Partition function of an Ising spin glass on a random graph

Spins σ = ±1 on sites a to o have H = −ΣJσσ′ over 31 bonds.
J = 1: aj, an, cj, cl, fg, gl, in, jl, no
J = −1: ak, bd, bo, di, fj, go, hm, hn, ko, ln, mn
J = 3: be, cg, ho, ik
J = −3: ac, bl, ck, cn, df, eo, hl
Bound ln Z at kT = 4.

Bounds are rounded outwards (lower ones down, upper ones up), and the gaps between them come from the printed numbers.

As a trial state, keep only the tree ac, bd, be, bl, cg, ck, cl, cn, df, eo, hm, ho, ik, jl. Correlations multiply along it, with t₁ = tanh(1/4) = 0.2449 and t₃ = tanh(3/4) = 0.6351, so the other bonds' J⟨σσ⟩ are: aj via cl, −t₁²t₃; ak via c, −t₃²; an via c, t₃²; bo via e, t₃²; cj via l, t₁²; di via blck, t₁²t₃³; fg via dblc, −t₁²t₃³; fj via dbl, t₁²t₃²; gl via c, t₁t₃; go via clbe, −t₁t₃⁴; hl via oeb, −3t₃⁴; hn via oeblc, t₁t₃⁵; in via kc, t₃³; ko via clbe, t₁t₃⁴; ln via c, t₁t₃; mn via hoeblc, −t₁²t₃⁵; no via clbe, −t₁t₃⁴. Gibbs–Bogoliubov adds (t₁² + 2t₁t₃ + t₃² − t₁²t₃ + t₃³ + t₁²t₃² − 3t₃⁴ − t₁t₃⁴ + t₁t₃⁵ − t₁²t₃⁵)/T to 15 ln 2 + 10 ln cosh(3/4) + 4 ln cosh(1/4), so ln Z ≥ 13.230. Retuning the tree's correlations gives 13.341, with cl moving most, to 0.56.

If a random tree contains each bond with probability ρ, then H is the mean of tree models with couplings J/ρ, and convexity bounds ln Z from above. With the three trees
aj, ak, bd, be, bl, bo, ck, cn, df, go, hm, hn, ho, in
an, bl, cg, cj, cl, di, eo, fg, hl, ik, ko, ln, mn, no
ac, be, cg, ck, cn, df, eo, fj, gl, hl, hm, ho, ik, jl
equally likely, ln Z ≤ 15 ln 2 + (1/3) ln cosh(9/4) + (19/3) ln cosh(3/4) + (20/3) ln cosh(9/8) + (2/3) ln cosh(3/8) ≤ 16.149. Weighting all spanning trees by Π|J| makes ρ = |J| times the effective resistance: it runs from about 0.22 on cl to about 0.79 on df. The unrounded values give 16.206.

Any n sites can hold Σρ ≤ n − 1, and within that limit the best ρ evens out |J|/ρ. Taking the densest part each time, and then contracting it, gives the bonds among a, b, c, e, g, h, k, l, n, o, with Σ|J| = 37 for nine tree bonds; then ik, in, with Σ|J| = 4 for one tree bond; then aj, bd, cj, df, di, fg, fj, jl, with Σ|J| = 10 for three tree bonds; then hm, mn, with Σ|J| = 2 for one tree bond. So ln Z ≤ 15 ln 2 + 9 ln cosh(37/36) + ln cosh(1) + 3 ln cosh(5/6) + ln cosh(1/2) ≤ 15.987, whatever the signs.

Splitting Z by the relative signs of some spins merges them into one, which feels the sum of their fields. Each line bounds one branch's ln Z with its own best ρ, after any constant ΣJσσ′/T among the merged spins.
k = n: field −6c − h + 4i − l − m; 14 ln 2 + ln cosh(3/2) + 7 ln cosh(1) + 4 ln cosh(13/16) + ln cosh(1/2) ≤ 14.9125
k = −n: field −2a + h + 2i + l + m − 2o; 14 ln 2 + 5 ln cosh(1) + 3 ln cosh(11/12) + 4 ln cosh(3/4) + ln cosh(1/2) ≤ 14.1417
k = n = h: field −6c + 4i − 4l − 2m + 3o; −1/4 + 13 ln 2 + ln cosh(3/2) + ln cosh(5/4) + 4 ln cosh(9/8) + ln cosh(1) + 4 ln cosh(13/16) + ln cosh(1/2) ≤ 14.1307
k = n = −h: field −6c + 4i + 2l − 3o; 1/4 + 13 ln 2 + ln cosh(3/2) + 5 ln cosh(21/20) + ln cosh(1) + 4 ln cosh(13/16) ≤ 14.1084
k = −n = h: field −2a + 2i − 2l + o; 1/4 + 13 ln 2 + 2 ln cosh(7/8) + 5 ln cosh(17/20) + 4 ln cosh(3/4) ≤ 12.6014
k = −n = −h: field −2a + 2i + 4l + 2m − 5o; −1/4 + 13 ln 2 + ln cosh(5/4) + 3 ln cosh(7/6) + 3 ln cosh(11/12) + 4 ln cosh(3/4) + ln cosh(1/2) ≤ 13.3636
The table sums Z over these branches and those of further splits, giving each its own retuned tree for the lower bound. The spins are picked greedily for the upper bound, in an untimed search. Gaps are relative to ln Z − 15 ln 2, which by enumeration is 3.384.
spins merged | ln Z ≥ | ln Z ≤ | gap | time
kn | 13.393 | 15.293 | 56% | 0.2 s
knh | 13.531 | 15.109 | 47% | 0.3 s
knhb | 13.618 | 14.868 | 37% | 0.5 s
knhbe | 13.671 | 14.552 | 26% | 0.9 s
knhbeg | 13.704 | 14.398 | 21% | 1 s
knhbegj | 13.741 | 14.187 | 13% | 2 s
knhbegjc | 13.756 | 13.924 | 5.0% | 4 s

Of ten rings of 3 bonds, acj, ack, hln, hmn and hno are frustrated; of 27 rings of 4 bonds, 14 are frustrated. Enumeration gives the levels −35 (×16), −33 (×4), −31 (×70), −29 (×54), … and ln Z = 13.781. Bethe's choice ρ = 1 gives 13.857. At other temperatures, without branching, ln Z is bounded as follows.
T | tree ≥ | exact | reweighted ≤
16 | 10.58 | 10.63 | 10.80
8 | 11.15 | 11.31 | 11.95
2 | 20.31 | 21.04 | 27.59
1 | 36.81 | 37.89 | 53.72